Order of two Bloch levels at R in a tetragonal lattice with space group P4₂/mnm

A particle in the infinite continuum has H = −∇² + V, with

V = −0.8 C₁ − C₂
C₁ = cos x cos z + cos y cos z
C₂ = sin x sin y cos z

The coordinates are the phases bᵢ·r of the cell's reciprocal basis, so ∇² = ∂x² + ∂y² + 0.75∂z², with energies in units of ħ²b₁²/2m. Reciprocal vectors G = (h, j, l) have integer entries, and |G|² = h² + j² + 0.75l².

At Bloch vector k = (1/2, 0, 1/2), sector A is even under (x, y, z) → (−x, −y, z), and odd under (x, y, −z). Sector B is even under (−x, −y, −z), and odd under (x, y, −z). Bound their lowest levels, E_A and E_B, and Δ = E_B − E_A.

Bounds are rounded outwards (lower ones down, upper ones up), and each term in a sum's upper bound is rounded up. Percentages, and bounds on Δ for this V, come from the printed numbers.

Term by term V ≥ −(0.8×2 + 1×1) = −2.6, and subdividing the cell proves V ≥ v = −1.65.

Sector A has symmetrized waves of kinetic energy 0.4375, 1.4375, 1.4375, …, of which twelve are needed.

function | kinetic energy t | mean square
f₁ = cos(x/2) sin(z/2) | 0.4375 | 1/4
f₂ = cos(x/2 + y) sin(z/2) | 1.4375 | 1/4
f₃ = cos(x/2 − y) sin(z/2) | 1.4375 | 1/4
f₄ = cos(x/2) sin(3z/2) | 1.9375 | 1/4
f₅ = cos(3x/2) sin(z/2) | 2.4375 | 1/4
f₆ = cos(x/2 + y) sin(3z/2) | 2.9375 | 1/4
f₇ = cos(x/2 − y) sin(3z/2) | 2.9375 | 1/4
f₈ = cos(3x/2 + y) sin(z/2) | 3.4375 | 1/4
f₉ = cos(3x/2 − y) sin(z/2) | 3.4375 | 1/4
f₁₀ = cos(3x/2) sin(3z/2) | 3.9375 | 1/4
f₁₁ = cos(3x/2 + y) sin(3z/2) | 4.9375 | 1/4
f₁₂ = cos(3x/2 − y) sin(3z/2) | 4.9375 | 1/4

C₁f₁ = −(1/4) f₁ − (1/4) f₂ − (1/4) f₃ + (1/4) f₄ − (1/4) f₅ + (1/4) f₆ + (1/4) f₇ + (1/4) f₁₀
C₂f₁ = (1/8) f₂ − (1/8) f₃ − (1/8) f₆ + (1/8) f₇ + (1/8) f₈ − (1/8) f₉ − (1/8) f₁₁ + (1/8) f₁₂
Vf₁ = 0.2 f₁ + 0.075 f₂ + 0.325 f₃ − 0.2 f₄ + 0.2 f₅ − 0.075 f₆ − 0.325 f₇ − 0.125 f₈ + 0.125 f₉ − 0.2 f₁₀ + 0.125 f₁₁ − 0.125 f₁₂

So f₁ has energy θ = 0.4375 + 0.2 = 0.6375, and squared couplings (after normalization) w₂ = 0.075² = 0.005625, w₃ = 0.325² = 0.105625, w₄ = 0.2² = 0.04, w₅ = 0.2² = 0.04, w₆ = 0.075² = 0.005625, w₇ = 0.325² = 0.105625, w₈ = 0.125² = 0.015625, w₉ = 0.125² = 0.015625, w₁₀ = 0.2² = 0.04, w₁₁ = 0.125² = 0.015625 and w₁₂ = 0.125² = 0.015625. W = V − v is nonnegative with mean 1.85 in f₁, so Cauchy–Schwarz gives W ≥ |Wf₁⟩⟨Wf₁|/⟨f₁, Wf₁⟩ (Aronszajn). This rank-one term lifts the lowest level of −∇² + v from −1.2125 to at least E, for any E between that and the next level, −0.2125, at which Σ w/(t + v − E) ≤ 1.85²/(E + 1.2125) − 1.85. At E = −0.29 the left side is 0.11125/0.0775 + 0.04/0.5775 + 0.04/1.0775 + 0.11125/1.5775 + 0.03125/2.0775 + 0.04/2.5775 + 0.03125/3.5775 ≤ 1.436 + 0.070 + 0.038 + 0.071 + 0.016 + 0.016 + 0.009 = 1.656 and the right is at least 1.86, so E_A ≥ −0.29. V averages 0 in f₃, so f₁ + u f₃ has energy (0.6375 + 0.65 u + 1.4375 u²)/(1 + u²), and u = −0.36 gives E_A ≤ 0.53.

Sector B starts at t = 0.4375, 1.4375, 1.4375, …, of which twelve are needed.

function | t | mean square
g₁ = sin(x/2) sin(z/2) | 0.4375 | 1/4
g₂ = sin(x/2 + y) sin(z/2) | 1.4375 | 1/4
g₃ = sin(x/2 − y) sin(z/2) | 1.4375 | 1/4
g₄ = sin(x/2) sin(3z/2) | 1.9375 | 1/4
g₅ = sin(3x/2) sin(z/2) | 2.4375 | 1/4
g₆ = sin(x/2 + y) sin(3z/2) | 2.9375 | 1/4
g₇ = sin(x/2 − y) sin(3z/2) | 2.9375 | 1/4
g₈ = sin(3x/2 + y) sin(z/2) | 3.4375 | 1/4
g₉ = sin(3x/2 − y) sin(z/2) | 3.4375 | 1/4
g₁₀ = sin(3x/2) sin(3z/2) | 3.9375 | 1/4
g₁₁ = sin(3x/2 + y) sin(3z/2) | 4.9375 | 1/4
g₁₂ = sin(3x/2 − y) sin(3z/2) | 4.9375 | 1/4

C₁g₁ = (1/4) g₁ − (1/4) g₂ − (1/4) g₃ − (1/4) g₄ − (1/4) g₅ + (1/4) g₆ + (1/4) g₇ + (1/4) g₁₀
C₂g₁ = −(1/8) g₂ + (1/8) g₃ + (1/8) g₆ − (1/8) g₇ + (1/8) g₈ − (1/8) g₉ − (1/8) g₁₁ + (1/8) g₁₂
Vg₁ = −0.2 g₁ + 0.325 g₂ + 0.075 g₃ + 0.2 g₄ + 0.2 g₅ − 0.325 g₆ − 0.075 g₇ − 0.125 g₈ + 0.125 g₉ − 0.2 g₁₀ + 0.125 g₁₁ − 0.125 g₁₂

Here θ = 0.4375 − 0.2 = 0.2375, and w₂ = 0.325² = 0.105625, w₃ = 0.075² = 0.005625, w₄ = 0.2² = 0.04, w₅ = 0.2² = 0.04, w₆ = 0.325² = 0.105625, w₇ = 0.075² = 0.005625, w₈ = 0.125² = 0.015625, w₉ = 0.125² = 0.015625, w₁₀ = 0.2² = 0.04, w₁₁ = 0.125² = 0.015625 and w₁₂ = 0.125² = 0.015625. Now W has mean 1.45, and E = −0.36 lies between −1.2125 and −0.2125. The sum is 0.11125/0.1475 + 0.04/0.6475 + 0.04/1.1475 + 0.11125/1.6475 + 0.03125/2.1475 + 0.04/2.6475 + 0.03125/3.6475 ≤ 0.755 + 0.062 + 0.035 + 0.068 + 0.015 + 0.016 + 0.009 = 0.960, against 1.45²/0.8525 − 1.45 ≥ 1.016, so E_B ≥ −0.36. V averages 0 in g₂, so g₁ + u g₂ has energy (0.2375 + 0.65 u + 1.4375 u²)/(1 + u²), and u = −0.25 gives E_B ≤ 0.16.

So far −0.89 ≤ Δ ≤ 0.45, which leaves the order open. Now let P project on a sector's n functions of least kinetic energy, listed above or not. Ritz's upper bound ignores the rest. Schur's lower bound keeps the couplings to them, but lowers V to −1.65 among them. Aronszajn's lowers W = V + 1.65 ≥ 0 to WP(PWP)⁻¹PW, and also bounds the second level, which Temple's inequality needs.

sector | n | Ritz (upper) | Schur | Aronszajn | Temple | (upper − best lower)/splitting | time
A | 1 | 0.64 | −0.36 | −0.29 | no bound | 223% | 6 ms
A | 3 | 0.53 | 0.13 | 0.20 | no bound | 79% | 4 ms
A | 7 | 0.450 | 0.394 | 0.397 | 0.253 | 13% | 5 ms
A | 19 | 0.4182 | 0.4157 | 0.4158 | 0.3990 | 0.58% | 7 ms
A | 46 | 0.416320 | 0.416256 | 0.416257 | 0.415382 | 0.015% | 13 ms
A | 105 | 0.41626386 | 0.41626375 | 0.41626375 | 0.41626095 | 2.6×10⁻⁵% | 30 ms
B | 1 | 0.24 | −0.45 | −0.36 | no bound | 144% | 5 ms
B | 3 | 0.15 | −0.20 | −0.13 | −1.15 | 67% | 5 ms
B | 7 | 0.041 | −0.027 | −0.020 | −0.108 | 15% | 6 ms
B | 19 | 0.0023 | −0.0011 | −0.0009 | −0.0136 | 0.77% | 7 ms
B | 46 | −0.000301 | −0.000366 | −0.000364 | −0.000884 | 0.015% | 13 ms
B | 105 | −0.00035786 | −0.00035806 | −0.00035806 | −0.00036105 | 4.8×10⁻⁵% | 33 ms

Hence −0.41662192 ≤ Δ ≤ −0.41662161, and B is lower. Among all the levels at this k (uncertified), E_A is shared by bands 3 and 4 and E_B is shared by bands 1 and 2.

First-order perturbation theory gives Δ = −0.4. Second order gives 0.6375 − 0.11125/1 − 0.04/1.5 − 0.04/2 − 0.11125/2.5 − 0.03125/3 − 0.04/3.5 − 0.03125/4.5 ≈ 0.4063 for A, which is provably too low, by about 2.4% of |Δ|. For B it gives 0.2375 − 0.11125/1 − 0.04/1.5 − 0.04/2 − 0.11125/2.5 − 0.03125/3 − 0.04/3.5 − 0.03125/4.5 ≈ 0.0063, which is provably too high, by about 1.6% of |Δ|.

With λV in place of V, second order predicts Δ ≈ −0.4 λ.

λ | predicted | certified Δ
−1 | 0.400 | [0.416, 0.417]
0.25 | −0.100 | [−0.101, −0.100]
0.5 | −0.200 | [−0.204, −0.203]
1 | −0.400 | [−0.417, −0.416]
2 | −0.800 | [−0.745, −0.744]
4 | −1.60 | [−1.02, −1.01]